Stark shift of fluoroacetone at 3 kV/cm

Treat fluoroacetone (SMILES CC(=O)CF), with the dihedral O–C–C–F near 180°, as a rigid rotor with principal axes a, b and c, ignoring nuclear spin and any torsion or inversion (whose tunnelling can average away a component of a real dipole). Its calculated dipole (B3LYP/def2-SVPD) is 1.1 D along the a axis, 0.79 D along the b axis and 0.04 D along the c axis. With no angular momentum about the field, a state is a function of the field's direction n = (x, y, z) in the frame (a, b, c). In GHz, with its rounded rotational constants, a coupling of 0.5034 per D·kV/cm and L = −i n×∇ on the unit sphere,

H = 8.67 L_x² + 4.02 L_y² + 2.84 L_z² − 1.66x − 1.19y − 0.06z.

Bound its lowest eigenvalue E, and how well 3 kV/cm orients the dipole. All claims are about this model, not about experiment.

Bounds, including derived ones and any figure marked "at least", are rounded outwards (lower ones down, upper ones up), and the field term's minimum is rounded down. Gaps and percentages come from the printed bounds.

The field term alone gives E ≥ −2.04336. To use the kinetic energy, take Barta's bound E ≥ min Hψ/ψ with ψ = exp(k·n). The linear part of this local energy is (6.86k_x − 1.66)x + (11.51k_y − 1.19)y + (12.69k_z − 0.06)z, and the rest is −8.67(n×k)_x² − 4.02(n×k)_y² − 2.84(n×k)_z². Cancelling the linear part, with k ≈ (0.242, 0.103, 0.00473), proves E ≥ −0.329. The better choice k = (0.22, 0.098, 0.0045) has

Hψ/ψ ≈ −0.1508x − 0.062y − 0.0029z − 0.0274x² + 0.1225xy + 0.008xz − 0.1376y² + 0.0076yz − 0.2778z².

Add 0.279(x² + y² + z² − 1), which is zero, and complete the squares:

0.2516(x + 0.2433y + 0.01582z − 0.2996)² + 0.1265(y + 0.02258z − 0.1001)² + 0.001038(z + 0.02973)² − 0.3029.

Done in exact fractions, this gives E ≥ −0.303.

From above, k = (0.237, 0.102, 0.005) has |⟨n⟩| = coth 2|k| − 1/(2|k|) = 0.1690640, with |k| = 0.2580659, and energy (0.1690640/0.2580659)(3.43·0.237² + 5.755·0.102² + 6.345·0.005² − 1.66·0.237 − 1.19·0.102 − 0.06·0.005). Hence E ≤ −0.17190.

For a convergent ladder, keep the spherical harmonics up to J, and within the rest replace the field term by its minimum, about −2.04336. That lowers H and leaves only shell J + 1 coupled; higher shells lie above 2.84(J + 2)(J + 3) − 2.04336. At J = 0 the coupled levels solve E = −1.66²/[3(4.817 − E)] − 1.19²/[3(9.467 − E)] − 0.06²/[3(10.647 − E)], and the bound is the least of all these.

J | lower | Ritz (upper) | gap/|E| | time
0 | −0.24 | 0 | 139% | 5 ms
1 | −0.1723 | −0.1711 | 0.70% | 5 ms
2 | −0.1721658 | −0.1721646 | 0.00070% | 5 ms
3 | −0.17216571 | −0.17216570 | 5.8×10⁻⁶% | 6 ms

So the exponentials miss E by 76% from below and 0.15% from above, and the ladder passes them at J = 0 and J = 2. Second-order perturbation theory, −(1.66²/6.86 + 1.19²/11.51 + 0.06²/12.69)/3 = −0.17500, is too low by at least 0.0028. Harmonic libration about the field, with quanta 3.408 and 4.784, gives half their sum less 2.04336, or 2.0526, too high by at least 2.2. Taken alone, the dipole along a gives [−0.13205, −0.13204], the dipole along b gives [−0.040909, −0.040908] and the dipole along c gives [−9.4563×10⁻⁵, −9.4562×10⁻⁵]; their sum is too low by at least 0.00087.

E is concave in the field, and its slope against the relative field is −√(1.66² + 1.19² + 0.06²)⟨cos⟩, for the angle between dipole and field. At 2.97 and 3.03 kV/cm it is at least −0.168793 and −0.175571, against at most −0.172165 midway. So (−0.168793 + 0.172165)/0.01 ≤ √(1.66² + 1.19² + 0.06²)⟨cos⟩ ≤ (−0.172165 + 0.175571)/0.01, and for fluoroacetone ⟨cos⟩ lies in [0.1650, 0.1667]. The last Ritz state has ⟨n⟩ = (0.156, 0.067, 0.003), uncertified, for a dipole along (0.812, 0.582, 0.029). The next eigenvalue of this H, 6.86 above E without a field, lies in [6.919852, 6.919853] by the last row's matrices, which is 7.09201 to 7.09202 above it.

Gaps and ratios use the printed bounds unless stated. Intermediate decimals and uncertified values are each rounded from full precision. The comparisons with E use the table's best bounds, which are tighter than the worked exponentials'.